Bottom of the lowest band, from local energies, in an orthorhombic lattice with space group Pba2

A particle in the infinite continuum has H = −∇² + V, where

V = −0.3 C₁ + 0.2 C₂ + 0.4 C₃ − 0.4 C₄
C₁ = cos z
C₂ = sin z
C₃ = cos x cos y cos z
C₄ = sin 2x sin y

The coordinates are the phases bᵢ·r of the cell's reciprocal basis, so ∇² = ∂x² + 1.5∂y² + 2∂z², with energies in units of ħ²b₁²/2m. Reciprocal vectors G = (h, j, l) have integer entries, and |G|² = h² + 1.5j² + 2l². Bound the least energy E₀, which is measured from V's mean.

Bounds and percentage ranges are rounded outwards (lower limits down, upper ones up). Percentages come from the printed numbers.

Term by term V ≥ −(0.3×1 + 0.2×1 + 0.4×1 + 0.4×1) = −1.3, and subdividing the cell proves V ≥ v = −0.84. To improve on E₀ ≥ −0.84, write H = (∇ + ∇S)†·(∇ + ∇S) + ε, with S real and periodic. Here ε = V + ∇²S − |∇S|² is the local energy of exp(−S). The first term is nonnegative and annihilates exp(−S), so min ε ≤ E₀ ≤ max ε (Barta).

Build S from C₁, C₂, C₃ and C₄. Each symmetrized wave C below has −∇²C = tC, so its coefficient in ∇Cᵢ·∇Cⱼ is that in CᵢCⱼ times (tᵢ + tⱼ − t)/2.

wave | t | size at most
C₁ | 2 | 1
C₂ | 2 | 1
C₃ | 4.5 | 1
C₄ | 5.5 | 1
C₅ = cos x cos y | 2.5 | 1
C₆ = cos 2x | 4 | 1
C₇ = cos 2y | 6 | 1
C₈ = sin 2x sin y cos z | 7.5 | 1
C₉ = sin 2x sin y sin z | 7.5 | 1
C₁₀ = cos 2z | 8 | 1
C₁₁ = sin 2z | 8 | 1
C₁₂ = sin x sin 2y cos z | 9 | 1
C₁₃ = cos 2x cos 2y | 10 | 1
C₁₄ = cos x cos y cos 2z | 10.5 | 1
C₁₅ = cos x cos y sin 2z | 10.5 | 1
C₁₆ = cos 2x cos 2z | 12 | 1
C₁₇ = cos 2y cos 2z | 14 | 1
C₁₈ = cos 4x | 16 | 1
C₁₉ = sin 3x sin 2y cos z | 17 | 1
C₂₀ = cos 2x cos 2y cos 2z | 18 | 1
C₂₁ = cos 4x cos 2y | 22 | 1

C₁² = 1/2 + (1/2) C₁₀, so |∇C₁|² = 1 − C₁₀
C₁C₂ = (1/2) C₁₁, so ∇C₁·∇C₂ = −C₁₁
C₁C₃ = (1/2) C₅ + (1/2) C₁₄, so ∇C₁·∇C₃ = C₅ − C₁₄
C₁C₄ = C₈, so ∇C₁·∇C₄ = 0
C₂² = 1/2 − (1/2) C₁₀, so |∇C₂|² = 1 + C₁₀
C₂C₃ = (1/2) C₁₅, so ∇C₂·∇C₃ = −C₁₅
C₂C₄ = C₉, so ∇C₂·∇C₄ = 0
C₃² = 1/8 + (1/8) C₆ + (1/8) C₇ + (1/8) C₁₀ + (1/8) C₁₃ + (1/8) C₁₆ + (1/8) C₁₇ + (1/8) C₂₀, so |∇C₃|² = 9/16 + (5/16) C₆ + (3/16) C₇ + (1/16) C₁₀ − (1/16) C₁₃ − (3/16) C₁₆ − (5/16) C₁₇ − (9/16) C₂₀
C₃C₄ = (1/4) C₁₂ + (1/4) C₁₉, so ∇C₃·∇C₄ = (1/8) C₁₂ − (7/8) C₁₉
C₄² = 1/4 − (1/4) C₇ − (1/4) C₁₈ + (1/4) C₂₁, so |∇C₄|² = 11/8 − (5/8) C₇ + (5/8) C₁₈ − (11/8) C₂₁

For S = s₁C₁ + s₂C₂ + s₃C₃ + s₄C₄, ε has mean −s₁² − s₂² − 0.5625 s₃² − 1.375 s₄², and its terms include C₁ times −0.3 − 2 s₁, C₂ times 0.2 − 2 s₂, C₃ times 0.4 − 4.5 s₃ and C₄ times −0.4 − 5.5 s₄.

The coefficients −0.15, 0.1, 4/45 and −4/55 would make ∇²S cancel V. Tuned for a term-by-term estimate, S = −0.15 C₁ + 0.1 C₂ + 0.089 C₃ − 0.073 C₄ gives
ε = −0.0442829375 − 0.0005 C₃ + 0.0015 C₄ + 0.0267 C₅ − 0.0024753125 C₆ + 0.0018454375 C₇ + 0.0120049375 C₁₀ − 0.03 C₁₁ + 0.00162425 C₁₂ + 0.0004950625 C₁₃ − 0.0267 C₁₄ + 0.0178 C₁₅ + 0.0014851875 C₁₆ + 0.0024753125 C₁₇ − 0.003330625 C₁₈ − 0.01136975 C₁₉ + 0.0044555625 C₂₀ + 0.007327375 C₂₁.
The waves add up to at most 0.15209 in size, so E₀ ≥ −0.1964.

Tuned for the true minimum, S = −0.12 C₁ + 0.088 C₂ + 0.09 C₃ − 0.071 C₄ gives
ε = −0.033631625 − 0.06 C₁ + 0.024 C₂ − 0.005 C₃ − 0.0095 C₄ + 0.0216 C₅ − 0.00253125 C₆ + 0.001631875 C₇ + 0.00614975 C₁₀ − 0.02112 C₁₁ + 0.0015975 C₁₂ + 0.00050625 C₁₃ − 0.0216 C₁₄ + 0.01584 C₁₅ + 0.00151875 C₁₆ + 0.00253125 C₁₇ − 0.003150625 C₁₈ − 0.0111825 C₁₉ + 0.00455625 C₂₀ + 0.006931375 C₂₁.
At (0, π, 3π/2), ε ≈ −0.1122, and subdivision proves −0.1133 ≤ ε ≤ 0.071 everywhere.

Since min ε is concave in S, it can be maximized numerically, and then proved by subdivision. The listed waves join S in order of their terms' sizes in the last ε above. The shortfall is measured from the upper end of −0.043873 ≤ E₀ ≤ −0.043872, which Ritz's method and a Schur complement give in 466 fully symmetric functions (the ground state is positive, so it has that symmetry).

waves in S | rounded coefficients of C₁, C₂, C₃, C₄ | E₀ ≥ | relative shortfall | time
C₁, C₂, C₃ and C₄ | −0.12, 0.088, 0.090, −0.070 | −0.1127 | 157% | 0.1 s
+ C₅, C₁₄ | −0.14, 0.090, 0.085, −0.071 | −0.0852 | 94% | 0.1 s
+ C₁₁, C₁₅, C₁₉ | −0.15, 0.098, 0.089, −0.072 | −0.0664 | 51% | 0.3 s
+ C₆, C₁₀, C₁₈, C₂₀, C₂₁ | −0.15, 0.099, 0.088, −0.073 | −0.0506 | 15% | 0.4 s
+ C₇, C₈, C₉, C₁₂, C₁₃, C₁₆, C₁₇ | −0.15, 0.099, 0.088, −0.073 | −0.0487 | 11% | 0.7 s
+ 21 more from the previous row's ε | −0.15, 0.099, 0.088, −0.073 | −0.04469 | 1.9% | 0.98 s

Add one wave to C₁, C₂, C₃ and C₄ and optimize again, for six of the 17 others. C₅ with a rounded coefficient of 0.017 gives E₀ ≥ −0.0852 (removing 40% of the shortfall), C₁₁ with −0.0038 gives −0.1015 (16%), C₁₄ with −0.0033 gives −0.1040 (13%) and C₁₅ with 0.0034 gives −0.1027 (15%). C₁₉ and C₂₁ each remove little or nothing.

Second-order perturbation theory gives −0.3²×(1/2)/2 − 0.2²×(1/2)/2 − 0.4²×(1/8)/4.5 − 0.4²×(1/4)/5.5 ≈ −0.044217, which is provably too low, by 0.78% to 0.79% of |E₀|.